Rydberg blockade on a ring of 10, at detuning Δ = 2

10 atoms are numbered around a ring, and first and second neighbours are blockaded. No such pair may be doubly excited. In units of half the Rabi frequency, H = −Σ σˣᵢ − Δk on the allowed configurations, where k counts excited atoms and Δ = 2. Bound the lowest energy E₀.

Bounds, including those on Hψ/ψ, ⟨k⟩ and the cliques' levels, are rounded outwards (lower ones down, upper ones up). Widths come from the printed bounds.

Keeping the blockade only inside the cliques {1,2,10}, {3,4,5}, {6}, {7,8,9} enlarges the space, which can only lower the energy. Each clique is then a superatom whose drive grows as √size, with lowest level −(2 + √(4 + 4×3))/2 = −3 and −(2 + √(4 + 4×1))/2 > −2.415, so E₀ ≥ −3×3 − 2.415 = −11.415.

Off-diagonal elements are ≤ 0, so E₀ ≥ min Hψ/ψ for any ψ > 0 (Barta). The N(k) configurations with k excitations leave at most F(k) atoms free to be excited. Take ψ = 0.92ᵏ. Then Hψ/ψ (last column) is lowest for an excited set that leaves the most free:
k | N | such a set | its free atoms | F | −k/0.92 − 2k − 0.92F ≥
0 | 1 | {} | {1…10} | 10 | −9.2
1 | 10 | {1} | {4…8} | 5 | −7.69
2 | 25 | {1,4} | {7,8} | 2 | −8.02
3 | 10 | {1,4,7} | {} | 0 | −9.27
So this ψ gives E₀ ≥ −9.27. From above, ψ = 1.2ᵏ weights the rows by N×1.44ᵏ ≈ 1, 14.4, 51.8, 29.9. The unrounded weights give ⟨k⟩ ≥ 2.1386, so E₀ ≤ −(2 + 2/1.2)⟨k⟩ ≤ −7.84.

Now let ψ be any function of k. Barta gives E₀ ≥ −8.41 if every ratio r(k) = ψ(k+1)/ψ(k) has F(k)r(k) ≤ 8.41 − 2k − k/r(k−1). Rounding each down:
  r(0) = 8.41/10 → 0.841
  r(1) = (8.41 − 2 − 1/0.841)/5 → 1.044
  r(2) = (8.41 − 4 − 2/1.044)/2 → 1.247
and finally 8.41 − 6 − 3/1.247 ≈ 0.0042 ≥ 0. This is a tridiagonal eigenproblem with squared off-diagonals (k+1)F(k) = 10, 10, 6. Rayleigh's upper bound replaces F(k) by its mean (k+1)N(k+1)/N(k), giving 10, 2²×25/10 ≈ 10.0, 3²×10/25 ≈ 3.60.

Barta's and Rayleigh's bounds, each optimized separately, with parameters counted after symmetry and widths relative to the 2.1009 that driving provably gains below −6:
  ψ(k), from the two tridiagonal eigenvalues (3 parameters): [−8.4080, −7.9611], 21%
  × a factor per free atom (4 parameters): [−8.1199, −8.0983], 1.0%
  × pair factors at distance 2 in the blockade graph (5 parameters): [−8.100901, −8.100900], <0.001%
  eigenvector (all 46 configurations): [−8.100901, −8.100900]

Eigenvectors also give E₀ ≥ −7.5602 at Δ = 1.75 and −8.6704 at 2.25. By concavity in Δ, the ground state's ⟨k⟩ lies between 4(8.1009 − 7.5602) = 2.1628 and 4(8.6704 − 8.1009) = 2.278. So a measurement finds one of the 10 maximum independent sets with probability ≥ ⟨k⟩ − 2 ≥ 0.1628 (numerically 0.42).